Temple's bound with a proved gap for a 16-site piece of the square lattice in the Hubbard model

The sites, with one orbital each, lie on a square grid:

 1   2   3   4   5
 6   7   8   9  10  11  12  13
                    14  15  16

The 21 nearest-neighbour bonds are 1–2–3–4–5, 6–7–…–13, 14–15–16, 1–6, 2–7, 3–8, 4–9, 5–10, 11–14, 12–15 and 13–16. The Hamiltonian is H = −t Σ hᵢⱼ + Σ εᵢnᵢ + U Σ nᵢ↑nᵢ↓, where hᵢⱼ = Σσ (c†ᵢσ cⱼσ + h.c.) hops along a bond. Here t = 1 and U = 8, so energies are in units of t. The site energy εᵢ is 3 on site 2, and 0 elsewhere.

With five electrons and total spin 3/2, this finite lattice model has 24,752 multiplets, with energies E₀ ≤ E₁ ≤ …. We bound E₀ from both sides, using only products of the Hamiltonian with vectors.

Bounds are rounded outwards: lower ones (including Temple's ρ) down, and upper ones (the mean energies) up. Differences and percentages come from the printed numbers.

Temple's inequality says that a state with mean energy m and variance σ² gives E₀ ≥ m − σ²/(ρ − m), provided that m < ρ ≤ E₁. It follows from ⟨(H − E₀)(H − ρ)⟩ ≥ 0. A Ritz value for E₁ is an upper bound, so it can't serve as ρ. But the repulsion is positive, so no level Eⱼ falls as U grows, and at U = 0 all are known. The one-electron levels are −2.6720, −2.4157, −1.8195, −1.2635, −0.8696, −0.6074, −0.3570, 0, 0.2466, 0.5385, 0.8681, 1.2086, 1.3209, 2.2783, 2.5810 and 3.9627. Listing their occupations from the lowest up, the free quartets begin:

level | occupations | energy
E₀ | 2111 | −10.8427
E₁ | 1211 | −10.5864
E₂ | 21101 | −10.4488
E₃ | 12101 | −10.1925
E₄ | 211001 | −10.1866
E₅ | 1121 | −9.9902
E₆ | 2110001 | −9.9362
E₇ | 121001 | −9.9303
E₈ | 21011 | −9.8928
E₉ | 1210001 | −9.6799

The free E₁ gives ρ = −10.587, but at U = 8 the best trial state has m = −9.978807, which is above it. So start from E₉ ≥ −9.680 and raise U in steps, with the start and the steps planned from the numerical low spectrum up to the final U. Eⱼ ≥ x means that at most j levels lie below x, so finding i of them in a window under x leaves at most j − i below the window, there and at all larger U. Residuals verify each value to 10⁻⁴ (0.7 s in all, without the planning).

U | known | eigenvalues found below that | conclusion
0.85 | E₉ ≥ −9.680 | −9.6910, −9.7007, −9.7689, −9.7892 | E₅ ≥ −9.790
1.75 | E₅ ≥ −9.790 | −9.7984, −9.8786 | E₃ ≥ −9.879
3.2 | E₃ ≥ −9.879 | −9.8859 | E₂ ≥ −9.886
6.7 | E₂ ≥ −9.886 | −9.89095 | E₁ ≥ −9.892

So ρ = −9.892 is valid at U = 8, whereas such a chain from E₆ or E₈ is estimated to end near −10.02 or −10.04. The trial states are Lanczos vectors grown from the free ground quartet, which has Σ⟨nᵢ↑nᵢ↓⟩ = 0.00130 + 0.00058 + 0.02229 + 0.03508 + 0.01257 + 0.00367 + 0.01270 + 0.02871 + 0.03549 + 0.04483 + 0.03066 + 0.01389 + 0.00426 + 0.00592 + 0.01136 + 0.00436 = 0.26767, and so m ≈ −10.8427 + 8×0.26767. The tridiagonal matrix begins with −8.70, 1.24, −2.87, 0.62, −0.45 on its diagonal and 3.54, 2.45, 3.98, 5.31 beside it. Lehmann's bound is Temple's for the vector of the same Krylov space that makes it highest. Widths are shares of the 1.28 that m gains in all.

Lanczos steps | m ≥ E₀ | σ² | ρ − m | Temple | width | Lehmann | width
0 | −8.701 | 12.5 | −1.191 | no bound | – | no bound | –
1 | −9.833 | 0.558 | −0.059 | no bound | – | no bound | –
2 | −9.9184 | 0.201 | 0.0264 | −17.6 | 600% | −16.4 | 506%
3 | −9.94283 | 0.0832 | 0.05083 | −11.58 | 128% | −11.07 | 88%
4 | −9.9564 | 0.0588 | 0.0644 | −10.87 | 71% | −10.43 | 37%
6 | −9.9709 | 0.0267 | 0.0789 | −10.31 | 26% | −10.10 | 10%
8 | −9.975 | 0.00916 | 0.083 | −10.09 | 9.0% | −10.017 | 3.3%
10 | −9.977 | 0.00337 | 0.085 | −10.017 | 3.1% | −9.992 | 1.2%
12 | −9.9781 | 0.00155 | 0.0861 | −9.997 | 1.5% | −9.9839 | 0.45%
15 | −9.978529 | 0.0003785 | 0.086529 | −9.9830 | 0.35% | −9.9801 | 0.12%
20 | −9.97867 | 0.000156 | 0.08667 | −9.9805 | 0.14% | −9.97897 | 0.023%
25 | −9.97877 | 0.000103 | 0.08677 | −9.9800 | 0.096% | −9.97888 | 0.0086%
30 | −9.978807 | 0.000013 | 0.086807 | −9.97896 | 0.012% | −9.978839 | 0.0025%

Taking E₀ ≈ −9.978807, after six steps the upper bound is off by 0.0079 and Temple's by 0.33. The inequality allows the admixed states to sit at ρ, 0.0868 above E₀, while their typical excitation energy σ²/(m − E₀) is 0.0267/0.0079 ≈ 3.4. The numerical E₁ ≈ −9.846 in place of ρ would narrow Temple's last bracket by a factor of 1.53. Temple's last bound is −9.97896, and Lehmann's best gives −9.978839 ≤ E₀ ≤ −9.978807. This quartet is nondegenerate, with the next at least 0.086807 higher.